The best order of 9 unequal inverse-square repellers in a linear harmonic trap

9 classical particles move on the x axis: 5 of kind A (charge q = 2, trap energy x²) and 4 of kind B (charge q = 9, trap energy 4.5x²). A pair at distance r adds qq′/r². Find the order in the ground state, and enclose its energy E₀.

Bounds, including the cost of other orders, are rounded outwards (lower ones down, upper ones up), and the closest rival's energy down and its slack up. Percentages come from the printed bounds.

Clusters first. Write each trap energy as kx²/2. The k total 46, so Lagrange's identity bounds the trap energy below by Σ_pairs kk′r²/92, and each pair can be minimized alone.
pair | number | energy | best r | minimum
AA | 10 | (1/23)r² + 4/r² | 3.097 | 0.8341
AB | 20 | (9/46)r² + 18/r² | 3.097 | 3.7533
BB | 6 | (81/92)r² + 81/r² | 3.097 | 16.8897
So E₀ ≥ 184.74. The sum of a triple's three such pair energies has the minimum (certified as below) AAA 3.065 (×10), ABA 9.146 (×40), ABB 27.417 (×30), BBB 62.057 (×4). Each pair lies in 7 triples, and dividing the total by 7 gives E₀ ≥ 209.60. The 126 clusters of 4, divided by 21, give 233.22. The 126 clusters of 5, divided by 35, give 255.16.

In a fixed order each pair energy is convex in x′ − x, so it lies above its tangent at trial positions, a constant force 2qq′/r³. The particles then decouple. With G the net force on one from the others, minimizing kx²/2 − Gx gives E ≥ E_trial − Σ (kx − G)²/(2k) for that whole order. Take AAABBBBAA at −5.37, −4.37, −3.49, −2.23, −0.59, 1.01, 2.7, 4.09, 5.14. For each later particle, a row gives the distance, the pair energy and the force on that particle.
A₁ | 1, 4, 8 | 1.88, 1.1317, 1.204 | 3.14, 1.8256, 1.163 | 4.78, 0.7878, 0.33 | 6.38, 0.4422, 0.139 | 8.07, 0.2764, 0.068 | 9.46, 0.0447, 0.009 | 10.51, 0.0362, 0.007
A₂ | 0.88, 5.1653, 11.739 | 2.14, 3.9305, 3.673 | 3.78, 1.2598, 0.667 | 5.38, 0.6219, 0.231 | 7.07, 0.3601, 0.102 | 8.46, 0.0559, 0.013 | 9.51, 0.0442, 0.009
A₃ | 1.26, 11.3379, 17.997 | 2.9, 2.1403, 1.476 | 4.5, 0.8889, 0.395 | 6.19, 0.4698, 0.152 | 7.58, 0.0696, 0.018 | 8.63, 0.0537, 0.012
B₄ | 1.64, 30.116, 36.727 | 3.24, 7.716, 4.763 | 4.93, 3.3327, 1.352 | 6.32, 0.4506, 0.143 | 7.37, 0.3314, 0.09
B₅ | 1.6, 31.6406, 39.551 | 3.29, 7.4833, 4.549 | 4.68, 0.8218, 0.351 | 5.73, 0.5482, 0.191
B₆ | 1.69, 28.3604, 33.563 | 3.08, 1.8975, 1.232 | 4.13, 1.0553, 0.511
B₇ | 1.39, 9.3163, 13.405 | 2.44, 3.0234, 2.478
A₈ | 1.05, 3.6281, 6.911
particle | G | kx | slack
A₁ | −10.92 | −10.74 | 0.0081
A₂ | −8.434 | −8.74 | 0.023
A₃ | −7.107 | −6.98 | 0.0040
B₄ | −20.242 | −20.07 | 0.0016
B₅ | −5.442 | −5.31 | 0.00097
B₆ | 9.773 | 9.09 | 0.026
B₇ | 23.903 | 24.3 | 0.0088
A₈ | 8.26 | 8.18 | 0.0016
A₉ | 10.209 | 10.28 | 0.0013
The rows' pair energies sum to 8.5446 + 11.4377 + 14.9602 + 41.9467 + 40.4939 + 31.3132 + 12.3397 + 3.6281, and the trap adds 164.6016. The minimum for AAABBBBAA is therefore in [329.190, 329.266].

trial for AAABBBBAA | lower | upper | gap/E₀
equal spacing 1.3 from −5.5, matched to the equilibrium | 21 | 358 | 102%
equilibrium rounded to 0.1 | 325.6 | 329.5 | 1.2%
equilibrium rounded to 0.01 | 329.190 | 329.266 | 0.023%
equilibrium rounded to 0.001 | 329.2616 | 329.2630 | 0.00043%
Measured from the final upper bound, the cluster bounds leave 44%, 36%, 29% and 23%.

The closest rival, AABABBBAA, taken at −5.23, −4.19, −2.81, −1.67, −0.55, 1.04, 2.72, 4.11, 5.16, has the unbalanced forces 0.045, 0.163, −0.781, 0.391, 0.222, 0.063, −0.0001, 0.048, −0.11, so it can't go below its energy less its slack, 332.637 − 0.086 = 332.551. Certifying all 66 orders (up to reflection) at their equilibria, in interval arithmetic, took 0.1 s. The table has the lowest 14 and the highest two.
rank | order | spacings | E, at least
1 | AAABBBBAA | 1.01, 0.88, 1.26, 1.64, 1.60, 1.68, 1.39, 1.05 | 329.2629
2 | AABABBBAA | 1.04, 1.37, 1.15, 1.12, 1.59, 1.68, 1.39, 1.05 | 332.63
3 | AABBABBAA | 1.04, 1.39, 1.66, 1.09, 1.09, 1.66, 1.39, 1.04 | 333.91
4 | AAAABBBBA | 0.99, 0.84, 0.79, 1.18, 1.61, 1.61, 1.74, 1.64 | 334.29
5 | AAABBBABA | 1.01, 0.88, 1.26, 1.64, 1.59, 1.15, 1.19, 1.62 | 334.52
6 | AAABABBBA | 1.00, 0.87, 1.24, 1.12, 1.10, 1.60, 1.73, 1.63 | 336.08
7 | AAABBABBA | 1.00, 0.87, 1.25, 1.62, 1.09, 1.09, 1.72, 1.63 | 336.60
8 | AABABBABA | 1.04, 1.37, 1.14, 1.12, 1.58, 1.14, 1.18, 1.61 | 337.94
9 | AABBABABA | 1.04, 1.38, 1.66, 1.08, 1.08, 1.13, 1.18, 1.61 | 339.38
10 | AABBBAABA | 1.04, 1.39, 1.67, 1.58, 1.08, 0.71, 1.13, 1.60 | 339.97
11 | AABABABBA | 1.04, 1.37, 1.14, 1.11, 1.08, 1.09, 1.71, 1.63 | 340.17
12 | AABAABBBA | 1.03, 1.36, 1.10, 0.69, 1.06, 1.58, 1.73, 1.63 | 341.61
13 | AAAABBBAB | 0.99, 0.84, 0.79, 1.17, 1.60, 1.59, 1.18, 1.24 | 341.92
14 | AABBAABBA | 1.04, 1.38, 1.65, 1.04, 0.67, 1.05, 1.70, 1.62 | 343.66
65 | BABAAAABB | 1.20, 1.14, 1.00, 0.63, 0.62, 0.63, 1.02, 1.74 | 377.56
66 | BBAAAAABB | 1.74, 1.01, 0.63, 0.61, 0.61, 0.63, 1.01, 1.74 | 384.46
The first equilibrium's energy is at most 329.2630. So 329.2629 ≤ E₀ ≤ 329.2630, and the ground state is AAABBBBAA. Any inequivalent order costs at least 3.3 more, about 1.0% of E₀.